Slowest relaxation of a stirred mixture of 3 species

N particles react by
A + B ⇌ A + C, k = 1 forward, 2 back
A + B ⇌ 2C, k = 2 forward, 4 back
A + C ⇌ B + C, k = 4 forward, 2 back
B + C ⇌ 2C, k = 2 forward, 4 back
at rates k·nn′/N, or k·n(n − 1)/N for like reactants. Bound the master equation's least nonzero decay rate Δ, over all compositions, as N → ∞.

All bounds are rounded outwards (lower ones down, upper ones up). The percentage width comes from the printed bounds.

Write dp/dt = −Hp/N. Detailed balance holds at A:B:C = 1:2:1, so H is similar to a sum of positive terms hᵢⱼ, one for each pair of particles. Two particles: H = [[3,−2,0,−8], [−1,6,−2,0], [0,−4,4,−8], [−2,0,−2,16]] on AB,AC,BC,CC; and H = 0 on any other pair. So a pair term has norm at most 18.284.

Upper bounds. The fractions obey a′ = −2ab − 4ac + 2bc + 4c², b′ = −3ab + 6ac − 4bc + 8c², c′ = 5ab − 2ac + 2bc − 12c². Near an equilibrium, linear observables are eigenfunctions up to an error of order 1/√N, so each nonzero eigenvalue x of the linearized dynamics is at least Δ. Among the species present, its matrix is minus the Jacobian. For absent species it is instead minus the rate matrix of one such particle in that background, which counts as lost when a reaction leaves two of them. For example, by composition A:B:C,
1:0:0 has [[0,0,0], [0,3,−2], [0,−1,6]], x(x² − 9x + 16) = 0, so Δ ≤ (9 − √17)/2 ≤ 2.439.
0:1:0 has [[3,0,0], [0,0,0], [0,0,4]], x(x − 3)(x − 4) = 0, so Δ ≤ 3.
1:2:1 has [[8,0,−8], [0,7,−14], [−8,−7,22]]/4, x(4x² − 37x + 56) = 0, so Δ ≤ (37 − √473)/8 ≤ 1.9065.

Lower bounds. H² sums products of pair terms that coincide (≥ 0), share one particle (T) or are disjoint (R ≥ 0). If T + tR ≥ κH for n particles and some fixed t, averaging over the n-subsets of N particles gives T + tR(n − 3)/(N − 3) ≥ κH(N − 2)/(n − 2). For large N the left side is at most H², so Δ ≥ κ/(n − 2). For n = 3, κ is the least generalized eigenvalue away from the zero mode. On the class of connected states on which H acts:
AAB,AAC,ABB,ABC,ACC,BBC,BCC,CCC: H = [[6,−4,0,0,−8,0,0,0], [−2,12,0,−2,0,0,0,0], [0,0,6,−2,0,0,−8,0], [0,−8,−2,13,−12,−4,0,−24], [−4,0,0,−3,28,0,−4,0], [0,0,0,−4,0,8,−8,0], [0,0,−4,0,−8,−4,24,−24], [0,0,0,−2,0,0,−4,48]], T = [[22,−36,0,12,−120,0,32,0], [−18,76,4,−30,16,8,0,48], [0,16,18,−20,88,0,−88,240], [24,−120,−20,176,−296,−44,128,−1008], [−60,16,22,−74,504,28,−168,96], [0,32,0,−44,112,32,−96,288], [32,0,−44,64,−336,−48,400,−1248], [0,16,20,−84,32,24,−208,1584]], κ = −3.135
That proves nothing.

Lower bounds on Δ as n grows. Knabe's version uses only the n-particle gap ε and the pair term's norm, and the other columns are κ/(n − 2):
n | largest matrix | gap ε of H ≥ | Knabe (ε − 18.284)/(n − 2) | t = 0 | t = 1 | t = 100 | seconds
3 | 8 | 3.936 | none | fails (≈ −3.1) | fails (≈ −3.1) | fails (≈ −3.1) | 0.02
4 | 13 | 5.168 | none | fails (≈ −1.5) | fails (≈ −1.4) | fails (≈ −0.96) | 0.01
5 | 19 | 6.553 | none | fails (≈ −0.82) | fails (≈ −0.64) | 0.145 | 0.01
7 | 34 | 9.763 | none | fails (≈ −0.24) | 0.0808 | 1.24 | 0.02
10 | 64 | 15.02 | none | 0.0783 | 0.647 | 1.77 | 0.03
15 | 134 | 24.59 | 0.485 | 0.271 | 1.19 | 1.887 | 0.1
25 | 349 | 44.05 | 1.12 | 0.399 | 1.56 | 1.8984 | 0.8

So 1.8984 ≤ Δ ≤ 1.9065, a width of 0.42% of the upper bound. A worst state (uncertified) at n = 25, t = 100 has mean composition 27:49:24%, against 25:50:25% for the best equilibrium above.